A moment hierarchy for spins 2 and 5/2 on a sawtooth ring of 9 triangles

Sites 1, 2, 3, 4, 6…10, 12…16, 18 have spin s = 2; sites 5, 11, 17 have spin s = 5/2. H = Σ J Sᵢ·Sⱼ over 27 bonds:
J = 4 on 1–2, 1–18, 2–3, 3–4, 6–7, 7–8, 8–9, 9–10, 12–13, 13–14, 14–15, 15–16
J = 3 on 1–17, 3–5, 4–5, 5–6, 5–7, 9–11, 10–11, 11–12, 11–13, 15–17, 16–17, 17–18
J = 2 on 1–3, 7–9, 13–15
It has 6.6×10¹² states and 6 site symmetries. Enclose its ground-state energy E₀.

Bounds are rounded outwards (lower ones down, upper ones up). Gaps and percentages come from the printed bounds.

Luttinger–Tisza. As a matrix, J + diag(μ) ⪰ 0 for μ = 6 on {1,3,7,9,13,15}, 8 on {2,8,14}, 4 on {4,6,10,12,16,18} and 4.5 on {5,11,17}. Then H + ½Σ μSᵢ² is a sum of squares, and E₀ ≥ −½Σ μ s(s+1) = −½(6×6×6 + 3×8×6 + 6×4×6 + 3×4.5×8.75) ≥ −311.07. With s² instead, unentangled states have ⟨H⟩ ≥ −210.19.

Or split H into solvable pieces and their symmetry images, and add up the minima. S(A) sums the spins on the sites A:
  S₁·S(2,18) ≥ −2×(4 + 1) = −10; likewise S₃·S(2,4), S₇·S(6,8), S₉·S(8,10), S₁₃·S(12,14) and S₁₅·S(14,16)
  S(1,2,3)² ≥ 0; likewise S(7,8,9)² and S(13,14,15)²
  1.5 S(1,17,18)² ≥ 1.5×(1/2)×(3/2) = 1.125; likewise S(3,4,5)², S(5,6,7)², S(9,10,11)², S(11,12,13)² and S(15,16,17)²
  S₂·S(1,3) ≥ −2×(4 + 1) = −10; likewise S₈·S(7,9) and S₁₄·S(13,15)
Pairs in several pieces get their full J: 2 + 2×1 = 4 on 1–2; 3 + 1 = 4 on 1–18 (and pairs equivalent by symmetry). Subtract the squares' s(s+1) terms, 27×6 + 9×8.75 = 240.75. So E₀ ≥ −6×10 + 6×1.125 − 3×10 − 240.75 = −324. Luttinger–Tisza's optimum would make S₂·S(1,3) ≈ −12.0, below its minimum.

Matrix-product states of spin 3/2 keeping 10, 30, 100 and 300 multiplets (36 s) certify E₀ ≤ −266.68, −267.98, −268.26 and −268.29. From below, minimize ⟨H⟩ over moments that obey ⟨O†O⟩ ≥ 0 for O in a growing span of operators, and two commutator conditions that any ground state meets. Quadratics are Sᵢ·Sⱼ, Sᵢ×Sⱼ and the symmetric traceless tensors SᵢᵃSⱼᵇ (also with i = j). Gaps are relative to the best trial energy, −268.29:
  the identity and the 18 spins, which is Luttinger–Tisza with the best μ (30 moments, <0.1 s): E₀ ≥ −311.07, gap 16%
  + quadratics on the 27 bonds (299 moments, 0.1 s): E₀ ≥ −278.71, gap 3.9%
  + quadratics on 63 pairs within distance 2 (974 moments, 0.9 s): E₀ ≥ −277.32, gap 3.4%
  + quadratics on all 153 pairs (2052 moments, 8 s): E₀ ≥ −276.45, gap 3.0%
  + ⟨[H, Sᵢ·Sⱼ×Sₖ]⟩ = 0 (2052 moments, 7 s): E₀ ≥ −276.11, gap 2.9%
  + ⟨[O†, [H, O]]⟩ ≥ 0 (2052 moments, 23 s): E₀ ≥ −274.97, gap 2.5%
  + Sᵢ(Sⱼ·Sₖ) and Sᵢ·Sⱼ×Sₖ on connected sites (5109 moments, 65 s): E₀ ≥ −271.77, gap 1.3%
So −15.099 ≤ E₀/18 ≤ −14.905. Entanglement gains at least −210.19 + 268.29 = 58.1, and the enclosure's width, 3.48, is 6.0% of that.

The quadratics gain 34.62 in reaching −276.45. That bound falls to −280.48 (12% of the gain lost) without Sᵢ·Sⱼ, falls to −306.01 (85% of the gain lost) without Sᵢ×Sⱼ and falls to −276.61 (under 1% of the gain lost) without the tensors.

Uncertified mean ⟨Sᵢ·Sⱼ⟩ in the last relaxation (trial state in brackets), for 57 of the 153 pairs:
  distance 1: −4.50 (−4.43) on 6 pairs like 1–2, 2.57 (2.51) on 3 pairs like 1–3, −1.78 (−1.95) on 6 pairs like 1–17, −3.31 (−3.34) on 6 pairs like 1–18, −3.76 (−3.43) on 6 pairs like 4–5
  distance 2: −1.27 (−1.21) on 6 pairs like 1–4, −1.02 (−1.13) on 6 pairs like 1–5
  distance 3: 1.33 (0.90) on 6 pairs like 1–6
  distance 4: 0.65 (0.07) on 6 pairs like 1–8
  distance 5: 0.64 (0.40) on 6 pairs like 1–10
The pieces' gap of 21% arises as the trial state's unrounded correlations give S₁·S(2,18) ≈ −7.8 against −10, S(1,2,3)² ≈ 5.3 against 0, 1.5 S(1,17,18)² ≈ 5.0 against 1.125 and S₂·S(1,3) ≈ −8.9 against −10.

With ⟨H⟩ at most the trial energy, quadratics and commutators certify that in any ground state ⟨Sᵢ·Sⱼ⟩, averaged over the 3 pairs like 1–3, is in [−0.24, 3.64], which leaves its sign open. Likewise S(S+1) ≤ 55, so the total spin is at most 13/2.